Exactly solvable pieces for the spin-2 Heisenberg model on the frustrated bilayer kagome lattice, J = (1, 1, 1)

Spins 2 sit on the infinite frustrated bilayer kagome lattice. Its 2D cell has six sites (A1 to A6), and A3(−1,1) is A3 shifted by (−1,1) cells. Each cell's 27 bonds form three symmetry classes:
class 1, J₁ = 1: A1–A3, A1–A3(−1,1), A1–A5, A1–A5(0,1), A2–A4, A2–A4(1,−1), A2–A6, A2–A6(1,0), A3–A5, A3–A5(1,0), A4–A6, A4–A6(0,1) (in a layer, making separate nets)
class 2, J₂ = 1: A1–A4, A2–A3, A5–A6 (rungs, making dimers)
class 3, J₃ = 1: A1–A2, A1–A2(−1,1), A1–A6, A1–A6(0,1), A2–A5, A2–A5(1,0), A3–A4, A3–A4(1,−1), A3–A6, A3–A6(1,0), A4–A5, A4–A5(0,1) (diagonals between the layers, making a connected net)
H = Σ J Sᵢ·Sⱼ counts each bond once, with ħ = 1. Bound the ground-state energy per site, e.

Decimal bounds are rounded outwards (lower ones down, upper ones up). Gaps and percentages come from the printed numbers.

Let cₖ be the mean of ⟨S·S⟩ over class k. The classes have 2, 1/2 and 2 bonds per site, so e = 2c₁ + (1/2)c₂ + 2c₃. An operator inequality on a small piece, averaged over its symmetry copies, constrains c₁, c₂ and c₃ in any state. Minimizing e under such constraints gives a lower bound. A piece's sites are numbered as listed, and a sum of spins shares its letter with its quantum number.

Single bonds allow −6 ≤ c₁, c₂, c₃ ≤ 4, so e ≥ −27, with the optimum c = (−6, −6, −6).

Stars.
(a) On the nine-arm star {A1, A2, A3, A4, A5, A6, A5(0,1), A6(0,1), A2(−1,1), A3(−1,1)}, K = S₂+…+S₁₀ and T = S₁+K give S₁·K = (1/2)T(T+1) − (1/2)K(K+1) − 3, with minimum −38 at (K, T) = (18, 16) (next −36 at (17, 15), then −34 at (16, 14)). Its bonds 1–3, 1–5, 1–7, 1–10 (class 1), 1–4 (class 2) and 1–2, 1–6, 1–8, 1–9 (class 3) give 4c₁ + c₂ + 4c₃ ≥ −38, which the last optimum's −54 violates.
By (a), e = (1/2)(4c₁ + c₂ + 4c₃) ≥ −19, now at c = (−9/2, −4, −4).

Simplices.
(b) On the 6-site simplex {A1, A2, A3, A4, A5, A6}, T = S₁+…+S₆ gives (the sum of all pairs' products among S₁, S₂, S₃, S₄, S₅, S₆) = (1/2)T(T+1) − 18, with minimum −18 at T = 0 (next −17 at 1, then −15 at 2). Its six class-1, three class-2 and six class-3 bonds give 6c₁ + 3c₂ + 6c₃ ≥ −18, which the last optimum's −63 violates.
By c₂ ≤ 4 and (b), e = (1/2)(−c₂) + (1/3)(6c₁ + 3c₂ + 6c₃) ≥ −2 − 6 = −8, now at c = (−1, 4, −4).

Complete multipartite pieces.
(c) On the complete multipartite graph of 1 + 1 + 2 + 2 sites {A2, A3, A1, A5, A4, A6}, K = S₃+S₄, L = S₅+S₆ and T = S₁+S₂+K+L give S₁·S₂ + S₁·K + S₁·L + S₂·K + S₂·L + K·L = (1/2)T(T+1) − (1/2)L(L+1) − (1/2)K(K+1) − 6, with minimum −26 at (K, L, T) = (4, 4, 0) (next −25 at (4, 4, 1)). Its four class-1, three class-2 and six class-3 bonds give 4c₁ + 3c₂ + 6c₃ ≥ −26, which the last optimum's −16 satisfies.
They gain nothing, as c = (−1, 4, −4) still satisfies all 14 inequalities kept for these pieces. The others aren't listed here.

Pieces with weighted inner bonds.
(d) On the 9-site piece {A1, A2, A3, A5, A6, A5(0,1), A6(0,1), A2(−1,1), A3(−1,1)}, K = S₂+S₃+S₄+S₅, L = S₆+S₇+S₈+S₉, M = K+L and T = S₁+M give 5S₁·M + 2(S₆·S₇ + S₆·S₈ + S₆·S₉ + S₇·S₈ + S₇·S₉ + S₈·S₉) + 2(S₂·S₃ + S₂·S₄ + S₂·S₅ + S₃·S₄ + S₃·S₅ + S₄·S₅) = (5/2)T(T+1) − (5/2)M(M+1) + L(L+1) + K(K+1) − 63, with minimum −98 at (K, L, M, T) = (4, 4, 8, 6), (4, 5, 9, 7) and (5, 5, 10, 8) (next −96), up to swapping like groups of sites. Its eight class-1, four class-2 and eight class-3 bonds, counted with their weights, give 28c₁ + 8c₂ + 28c₃ ≥ −98, which the last optimum's −108 violates.
By c₂ ≤ 4 and (d), e = (1/14)(−c₂) + (1/14)(28c₁ + 8c₂ + 28c₃) ≥ −2/7 − 7 = −51/7, now at c = (−13/7, 4, −39/14).

Trial states give upper bounds.
Point the spins in a plane, with A1 at 0°, A2 at 120°, A3 at 120°, A4 at 0°, A5 at 240°, A6 at 240° in every cell. Then c₁ = 4cos 120°, c₂ = 4cos 0° and c₃ = 4cos 120°, so e ≤ −6.
Put A4, A5 and A6 down and A1, A2 and A3 up in every cell. Then 8 of 12, 1 of 3 and 8 of 12 bonds are antiparallel, so c = (−4/3, 4/3, −4/3) and e ≤ −14/3 < −4.6666.
On each antiparallel bond of class 1 or 3, with i up and j down, now apply exp(−2iθ SˣᵢSʸⱼ), and write s = sin θ, u = cos θ. These gates commute, and a partner of spin S shortens a site's mean spin by u^(2S). Summing 2S over a site's partners gives m = 16 (A1, A4) and 24 (A2, A3, A5, A6). With g = uᵐ⁻¹, a gated bond's ⟨S·S⟩ is multiplied by gᵢgⱼ + s(gᵢ + gⱼ), and any other's by u^(2S) for each partner that its ends don't share:
  c₁ = (4/3)u²⁴ − (4/3)u³⁸ − (4/3)u⁴⁶ − (4/3)su¹⁵ − 4su²³
  c₂ = 8/3 − (4/3)u³²
  c₃ = (4/3)u²⁴ − (4/3)u³⁸ − (4/3)u⁴⁶ − (4/3)su¹⁵ − 4su²³
At s = 0.06, c ≈ (−1.50348, 1.40809, −1.50348) and e ≤ −5.3098.

Each row keeps the pieces above it, except in the last column. Gaps run from the exact fractions above to the −6 of the coplanar state, relative to its magnitude.
pieces added | inequalities kept for these pieces (the strongest for each left side) | e ≥ | gap | e ≥ from these and single bonds
single bonds | 6 | −27.0000 | 350% | −27.0000
stars | 19 | −19.0000 | 217% | −19.0000
simplices | 6 | −8.0000 | 33% | −8.0000
complete multipartite pieces | 14 | −8.0000 | 33% | −14.6667
pieces with weighted inner bonds | 1921 | −7.2858 | 21% | −7.2858
The last column also rests on:
  for complete multipartite pieces, e = (2/3)c₁ + (1/2)(−c₂) + (1/3)(4c₁ + 3c₂ + 6c₃) ≥ −4 − 2 − 26/3 = −44/3
Of the inequalities kept in all rows together, 1956 aren't printed above, as no bound in the table needs them.

So −7.2858 ≤ e ≤ −6.0000. The coplanar state, with c = (−2, 4, −2), leaves slack 0 in c₂ ≤ 4 and 18 in (d). Multiplied by 1/14 and 1/14, that is 0% and 100% of the gap of 9/7. With e ≤ −6, the inequalities above force c₁ ≤ 3.000; c₂ ≥ 0.000; c₃ ≤ 3.000.

Varying J₂ alone also uses:
  12c₁ + 4c₂ + 12c₃ ≥ −40, from weights 2 (1–2, 1–3, 1–4, 1–5, 1–6, 1–7, 1–8, 1–9) and 1 (2–3, 2–4, 2–5, 3–4, 3–5, 4–5, 6–7, 6–8, 6–9, 7–8, 7–9, 8–9) on the 9-site piece {A1, A2, A3, A5, A6, A5(0,1), A6(0,1), A2(−1,1), A3(−1,1)}
The bound is then a broken line:
J₂ | optimal c | e ≥
0 to 8/7 | (−13/7, 4, −39/14) | −65/7 + 2J₂
8/7 to 4/3 | (−3/2, 7/2, −3) | −9 + (7/4)J₂
4/3 to 2 | (−21/8, 2, −11/8) | −8 + J₂